An interlayer exciton

The carriers' planes are d = 0.2 apart, so v = 1/√(r² + 0.04). In excitonic units the relative motion in the continuum plane has H = −½∇² + V, with V = −v. Enclose E, the lowest level with angular momentum m = 3.

Bounds are rounded outwards (lower ones down, upper ones up), and coefficients so as to lower each tangent and raise the parabola. Gaps and percentages come from the printed numbers.

On radial functions, with measure r dr, H = −½(d²/dr² + (1/r)d/dr) + 4.5/r² + V. Near 0, v ≈ 5 − 62.5r², and far out v ≈ 1/r − 0.02/r³. Since V ≥ −1/r, the Coulomb level with no nodes, n = 7/2, gives E ≥ −1²/(2·3.5²) = −2/49. V is convex in 1/r, so it lies above its tangent at r = 12, −0.00003 − 0.9996/r. Hence E ≥ −0.00003 − 0.9996²/(2·3.5²) ≥ −0.04082. V is concave in r², so it lies below the parabola −0.0937 + 0.0001221r² that touches at r = 16. Its frequency is ω = √0.0002442, so E ≤ −0.0937 + 4ω ≤ −0.0311.

The positive function ψ = r³ (r + 4.6)^(0.001564) exp(−0.29034r) has
  Hψ/ψ = V − 0.0421486578 + 1.015/r + 0.00164409176/(r + 4.6) + 0.000780776952/(r + 4.6)².
Interval arithmetic shows that this exceeds −0.0423 everywhere, so by Barta's theorem E does too.
Some values, each from the unrounded v:
r | r·v | V | tangent | parabola | Hψ/ψ
0.4 | 0.894 | −2.24 | −2.50 | −0.0937 | 0.260
1 | 0.981 | −0.981 | −1.00 | −0.0936 | −0.00741
4 | 0.999 | −0.250 | −0.250 | −0.0917 | −0.0379
7 | 1.00 | −0.143 | −0.143 | −0.0877 | −0.0398
10 | 1.00 | −0.100 | −0.100 | −0.0815 | −0.0405
20 | 1.00 | −0.0500 | −0.0500 | −0.0449 | −0.0413
40 | 1.00 | −0.0250 | −0.0250 | 0.102 | −0.0417
70 | 1.00 | −0.0143 | −0.0143 | 0.505 | −0.0419

Temple's E ≥ ⟨H⟩ − variance/(ρ − ⟨H⟩) needs a floor ρ under all but one level of m = 3. The tangent at r = 20, with n = 9/2, gives −0.00001 − 0.9999²/(2·4.5²) ≥ −0.0247. That is used as ρ. The trial φ = r³ (1 + 0.35r)exp(−0.35r) has Hφ = r³ (0.49 − 0.0214375r)exp(−0.35r) + Vφ, so ⟨H⟩ ≈ 0.040833 − 0.081465 = −0.040632, the first term being kinetic, with variance 1.67e-5. Subtracting 1.67e-5/0.0159 gives E ≥ −0.0417.

Lehmann's and Ritz's bounds from r³ (1 + αr)exp(−αr), with a geometric sequence of α chosen afresh in each row. The moments (uncertified) are Ritz's, and the variance is that of the mixture with the highest Temple bound. Gaps are relative to the binding at the best upper bound.
functions | first α | ratio | ⟨r⟩ | ⟨v⟩ | variance | lower | upper | gap/binding | seconds, given the α
1 | 0.35 | – | 13.8 | 0.0815 | 1.7e-5 | −0.0417 | −0.0406 | 0.027 | 0.006
2 | 0.33 | 2 | 14.1 | 0.0811 | 1.3e-6 | −0.040858 | −0.040782 | 0.0019 | 0.006
3 | 0.33 | 1.5 | 13.9 | 0.0819 | 4.4e-7 | −0.040819 | −0.040791 | 6.9e-4 | 0.009
5 | 0.2 | 1.5 | 14.0 | 0.0815 | 7.5e-6 | −0.0408013 | −0.0407970 | 1.1e-4 | 0.01
8 | 0.3 | 1.3 | 14.0 | 0.0816 | 3.7e-9 | −0.040798618 | −0.040798578 | 9.8e-7 | 0.02

So −0.040798618 ≤ E ≤ −0.040798578. Half of the variance comes from r < 4.3 with one function, and from r < 26 with 8. Relative to the binding energy, the earlier lower bounds fall short of the best upper one by 0.044% (Coulomb), 0.053% (tangent) and 3.7% (Barta).

Varying d:
d | tangent | parabola | lower | upper
0.07 | −0.04083 | −0.0311 | −0.040815 | −0.040814
0.14 | −0.04083 | −0.0311 | −0.040808 | −0.040807
0.2 | −0.04082 | −0.0311 | −0.040799 | −0.040798
0.28 | −0.04081 | −0.0311 | −0.040782 | −0.040781
0.56 | −0.04075 | −0.0311 | −0.040680 | −0.040679